Stark shift of 1,1-difluoro-1,3-butadiene at 8 kV/cm

Treat 1,1-difluoro-1,3-butadiene (SMILES C=CC=C(F)F), with the dihedral C–C–C–C near 180°, as a rigid rotor with principal axes a, b and c, ignoring nuclear spin and any torsion or inversion (whose tunnelling can average away a component of a real dipole). Its calculated dipole (B3LYP/def2-SVPD) is 1.12 D along the a axis and 0.43 D along the b axis. With no angular momentum about the field, a state is a function of the field's direction n = (x, y, z) in the frame (a, b, c). In GHz, with its rounded rotational constants, a coupling of 0.5034 per D·kV/cm and L = −i n×∇ on the unit sphere,

H = 9.73 L_x² + 1.94 L_y² + 1.62 L_z² − 4.51x − 1.73y.

Bound its lowest eigenvalue E, and how well 8 kV/cm orients the dipole. All claims are about this model, not about experiment.

Bounds, including derived ones and any figure marked "at least", are rounded outwards (lower ones down, upper ones up), and the field term's minimum is rounded down. Gaps and percentages come from the printed bounds.

The field term alone gives E ≥ −4.83043. To use the kinetic energy, take Barta's bound E ≥ min Hψ/ψ with ψ = exp(k·n). The linear part of this local energy is (3.56k_x − 4.51)x + (11.35k_y − 1.73)y, when k_z = 0, and the rest is −9.73(n×k)_x² − 1.94(n×k)_y² − 1.62(n×k)_z². Cancelling the linear part, with k ≈ (1.27, 0.152, 0), proves E ≥ −3.34. The better choice k = (0.8, 0.13, 0) has

Hψ/ψ ≈ −1.662x − 0.2545y − 0.0274x² + 0.337xy − 1.0368y² − 1.406z².

Add 1.407(x² + y² + z² − 1), which is zero, and complete the squares:

1.38(x + 0.1221y − 0.6023)² + 0.3496(y − 0.0737)² + 0.000963z² − 1.9094.

Done in exact fractions, this gives E ≥ −1.910.

From above, k = (1, 0.14, 0) has |⟨n⟩| = coth 2|k| − 1/(2|k|) = 0.540691, with |k| = 1.00975, and energy (0.540691/1.00975)(1.78·1² + 5.675·0.14² − 4.51·1 − 1.73·0.14). Hence E ≤ −1.531.

For a convergent ladder, keep the spherical harmonics up to J, and within the rest replace the field term by its minimum, about −4.83043. That lowers H and leaves only shell J + 1 coupled; higher shells lie above 1.62(J + 2)(J + 3) − 4.83043. At J = 0 the coupled levels solve E = −4.51²/[3(−1.270 − E)] − 1.73²/[3(6.520 − E)], the rest of shell 1 lies at 6.840, and the bound is the least of all these.

J | lower | Ritz (upper) | gap/|E| | time
0 | −3.4 | 0 | 220% | 5 ms
1 | −1.62 | −1.43 | 12% | 6 ms
2 | −1.5457 | −1.5429 | 0.18% | 6 ms
3 | −1.545146 | −1.545130 | 0.0010% | 7 ms
4 | −1.5451436 | −1.5451435 | 6.5×10⁻⁶% | 9 ms

So the exponentials miss E by 24% from below and 0.92% from above, and the ladder passes them at J = 1 and J = 2. Second-order perturbation theory, −(4.51²/3.56 + 1.73²/11.35)/3 = −1.992, is too low by at least 0.44. Harmonic libration about the field, with quanta 3.956 and 5.329, gives half their sum less 4.83043, or −0.188, too high by at least 1.3. Taken alone, the dipole along a gives [−1.4791, −1.4790] and the dipole along b gives [−0.087482, −0.087481]; their sum is too low by at least 0.021.

E is concave in the field, and its slope against the relative field is −√(4.51² + 1.73²)⟨cos⟩, for the angle between dipole and field. At 7.92 and 8.08 kV/cm it is at least −1.51972 and −1.57069, against at most −1.54514 midway. So (−1.51972 + 1.54514)/0.01 ≤ √(4.51² + 1.73²)⟨cos⟩ ≤ (−1.54514 + 1.57069)/0.01, and for 1,1-difluoro-1,3-butadiene ⟨cos⟩ lies in [0.5262, 0.5290]. The last Ritz state has ⟨n⟩ = (0.536, 0.076, 0), uncertified, for a dipole along (0.934, 0.358, 0). The next eigenvalue of this H, 3.56 above E without a field, lies in [4.188302, 4.188304] by the last row's matrices, which is 5.73344 to 5.73345 above it.

Gaps and ratios use the printed bounds unless stated. Intermediate decimals and uncertified values are each rounded from full precision. The comparisons with E use the table's best bounds, which are tighter than the worked exponentials'.